Shooting with a truncated series for a Coulomb-plus-quadratic potential in five dimensions

(a) A particle in five dimensions has H = −∇² + V with V = r²/2 − 6/r (ħ²/2m = 1). E₀ is its lowest energy with angular momentum ℓ = 1. Enclose E₀ with a few terms of a Taylor series.
(b) As in (a), with V = r²/2 − 10/r.
(c) As in (a), with V = r²/2 − 16/r.

Bounds are rounded outwards (lower ones down, upper ones up). Gaps and percentages come from the rounded numbers as printed.

(a) Writing ψ = rYf(r), with Y a spherical harmonic, makes f a radial function in 7 dimensions, with ∇²f = f″ + 6f′/r and weight r⁶.

Solve (H − E)Pφ = 0 by a series P = Σcₙrⁿ with c₀ = 1, and cut it off, leaving (H − E)Pφ = Rφ. If P > 0 and R ≥ 0, Barta's inequality gives E₀ ≥ E. If R ≤ 0 up to a first zero of P, then Pφ cut off there is a trial state, and E₀ ≤ E.

With E = 5/4 and φ = e^(−5r/2), n(n + 5)cₙ = (5n + 4)cₙ₋₁ − (15/2)cₙ₋₂ + (1/2)cₙ₋₄. So c₁ = 9/6 = 3/2 and c₂ = (21 − 15/2)/14 = 27/28. Stopping there,
  P = 27r²/28 + 3r/2 + 1 > 0
  R = 27r⁴/56 + 3r³/4 − 377r²/56 + 99r/14 = (27/56)r²(r − 2)² + (75/28)r(r − 97/60)² + 95r/1344 ≥ 0
so E₀ ≥ 5/4 = 1.25.

With E = 3 and φ = e^(−2r), n(n + 5)cₙ = (4n + 2)cₙ₋₁ − 7cₙ₋₂ + (1/2)cₙ₋₄. So c₁ = 6/6 = 1, c₂ = (10 − 7)/14 = 3/14 and c₃ = (3 − 7)/24 = −1/6. Stopping there,
  P(5) = 1 + 5 + 75/14 − 125/6 < 0
  −R = r⁵/12 − 3r⁴/28 − 5r³/3 + 4r² = r²(r − 3)²(r/12 + 11/28) + r²(13/28 − 5r/84) ≥ 0 up to r = 5
so E₀ ≤ 3.

With E = 5/2 and φ = e^(−5r/2), n(n + 5)cₙ = (5n + 4)cₙ₋₁ − (35/4)cₙ₋₂ + (1/2)cₙ₋₄. So c₁ = 9/6 = 3/2, c₂ = (21 − 35/4)/14 = 7/8, c₃ = (133/8 − 105/8)/24 = 7/48, c₄ = (7/2 − 245/32 + 1/2)/36 = −13/128 and c₅ = (−377/128 − 245/192 + 3/4)/50 = −1333/19200. Stopping there,
  P(3) = 1 + 9/2 + 63/8 + 63/16 − 1053/128 − 107973/6400 < 0
  −R = 1333r⁷/38400 + 13r⁶/256 − 10451r⁵/15360 + 39719r⁴/38400 = r⁴(r − 2)²(1333r/38400 + 3641/19200) + r⁴(10591/38400 − 4663r/76800) ≥ 0 up to r = 3
so E₀ ≤ 5/2 = 2.5.

So 1.25 ≤ E₀ ≤ 2.50, a gap of 35% of the kinetic energy (3.60). Numerically (uncertified) E₀ ≈ 1.588. On the same scale the lower bound misses it by 9.4%, and the upper bounds 3.00 and 2.50 by 39% and 25%.

(b) With E = −2 and φ = e^(−5r/2), n(n + 5)cₙ = 5ncₙ₋₁ − (17/4)cₙ₋₂ + (1/2)cₙ₋₄. So c₁ = 5/6 and c₂ = (25/3 − 17/4)/14 = 7/24. Stopping there,
  P = 7r²/24 + 5r/6 + 1 > 0
  R = 7r⁴/48 + 5r³/12 − 71r²/96 + 5r/6 = r(r − 1)²(7r/48 + 17/24) + 17r²/32 + r/8 ≥ 0
so E₀ ≥ −2.

With E = −5/3 and φ = e^(−2r), n(n + 5)cₙ = (4n − 2)cₙ₋₁ − (7/3)cₙ₋₂ + (1/2)cₙ₋₄. So c₁ = 2/6 = 1/3, c₂ = (2 − 7/3)/14 = −1/42, c₃ = (−5/21 − 7/9)/24 = −8/189, c₄ = (−16/27 + 1/18 + 1/2)/36 = −1/972 and c₅ = (−1/54 + 8/81 + 1/6)/50 = 2/405. Stopping there,
  P = 2r⁵/405 − r⁴/972 − 8r³/189 − r²/42 + r/3 + 1 = (r − 3)²(2r³/405 + 139r²/4860 + 481r/5670 + 1/9) + 7r²/60 + 149r/630 > 0
  R = r⁷/405 − r⁶/1944 − 278r⁵/8505 + 5059r⁴/51030 = r⁴(r − 3)²(r/405 + 5059/459270) + 1207r⁶/367416 + 856r⁵/76545 ≥ 0
so E₀ ≥ −5/3 > −1.67.

With E = 0 and φ = e^(−5r/2), n(n + 5)cₙ = 5ncₙ₋₁ − (25/4)cₙ₋₂ + (1/2)cₙ₋₄. So c₁ = 5/6, c₂ = (25/3 − 25/4)/14 = 25/168 and c₃ = (125/56 − 125/24)/24 = −125/1008. Stopping there,
  P(5) = 1 + 25/6 + 625/168 − 15625/1008 < 0
  −R = 125r⁵/2016 − 25r⁴/336 − 4805r³/4032 + 5867r²/2016 = r²(r − 3)²(125r/2016 + 25/84) + 145r³/4032 + 467r²/2016 ≥ 0 up to r = 5
so E₀ ≤ 0.

With E = −3/4 and φ = e^(−5r/2), n(n + 5)cₙ = 5ncₙ₋₁ − (11/2)cₙ₋₂ + (1/2)cₙ₋₄. So c₁ = 5/6, c₂ = (25/3 − 11/2)/14 = 17/84, c₃ = (85/28 − 55/12)/24 = −65/1008 and c₄ = (−325/252 − 187/168 + 1/2)/36 = −137/2592. Stopping there,
  P(4) = 1 + 10/3 + 68/21 − 260/63 − 1096/81 < 0
  −R = 137r⁶/5184 + 65r⁵/2016 − 14221r⁴/36288 + 2495r³/4536 = r³(r − 2)²(137r/5184 + 9445/72576) + r⁵/128 + 119r⁴/5184 + 535r³/18144 ≥ 0 up to r = 4
so E₀ ≤ −3/4 = −0.75.

So −1.67 ≤ E₀ ≤ −0.75, a gap of 18% of the kinetic energy (4.99). Numerically (uncertified) E₀ ≈ −1.131. On the same scale the lower bounds −2.00 and −1.67 miss it by 17% and 11%, and the upper bounds 0.00 and −0.75 by 23% and 7.6%.

(c) With E = −32/5 and φ = e^(−7r/2), n(n + 5)cₙ = (7n − 2)cₙ₋₁ − (117/20)cₙ₋₂ + (1/2)cₙ₋₄. So c₁ = 5/6 and c₂ = (10 − 117/20)/14 = 83/280. Stopping there,
  P = 83r²/280 + 5r/6 + 1 > 0
  R = 83r⁴/560 + 5r³/12 − 6911r²/5600 + 53r/70 = r(r − 1)²(83r/560 + 599/840) + 737r²/16800 + 37r/840 ≥ 0
so E₀ ≥ −32/5 = −6.4.

With E = −19/3 and φ = e^(−5r/2), n(n + 5)cₙ = (5n − 6)cₙ₋₁ + (1/12)cₙ₋₂ + (1/2)cₙ₋₄. So c₁ = (−1)/6 = −1/6, c₂ = (−2/3 + 1/12)/14 = −1/24, c₃ = (−3/8 − 1/72)/24 = −7/432 and c₄ = (−49/216 − 1/288 + 1/2)/36 = 233/31104. Stopping there,
  P = 233r⁴/31104 − 7r³/432 − r²/24 − r/6 + 1 = r(r − 4)²(233r/31104 + 85/1944) + (61/324)(r − 421/183)² + 635/177876 > 0
  R = 233r⁶/62208 − 7r⁵/864 − 7543r⁴/373248 + 1793r³/31104 = (233/62208)r⁴(r − 3)² + (149/10368)r³(r − 2)² + 1331r⁴/373248 + 5r³/31104 ≥ 0
so E₀ ≥ −19/3 > −6.334.

With E = −61/10 and φ = e^(−5r/2), n(n + 5)cₙ = (5n − 6)cₙ₋₁ − (3/20)cₙ₋₂ + (1/2)cₙ₋₄. So c₁ = (−1)/6 = −1/6 and c₂ = (−2/3 − 3/20)/14 = −7/120. Stopping there,
  P(4) = 1 − 2/3 − 14/15 < 0
  −R = 7r⁴/240 + r³/12 − 407r²/800 + r/2 = r(r − 3/2)²(7r/240 + 13/120) + (1/16)r(r − 2)² + r²/1600 + r/160 ≥ 0 up to r = 4
so E₀ ≤ −61/10 = −6.1.

So −6.334 ≤ E₀ ≤ −6.100, a gap of 2.7% of the kinetic energy (8.59). Numerically (uncertified) E₀ ≈ −6.2465. On the same scale the lower bounds −6.400 and −6.334 miss it by 1.8% and 1.0%, and the upper by 1.7%.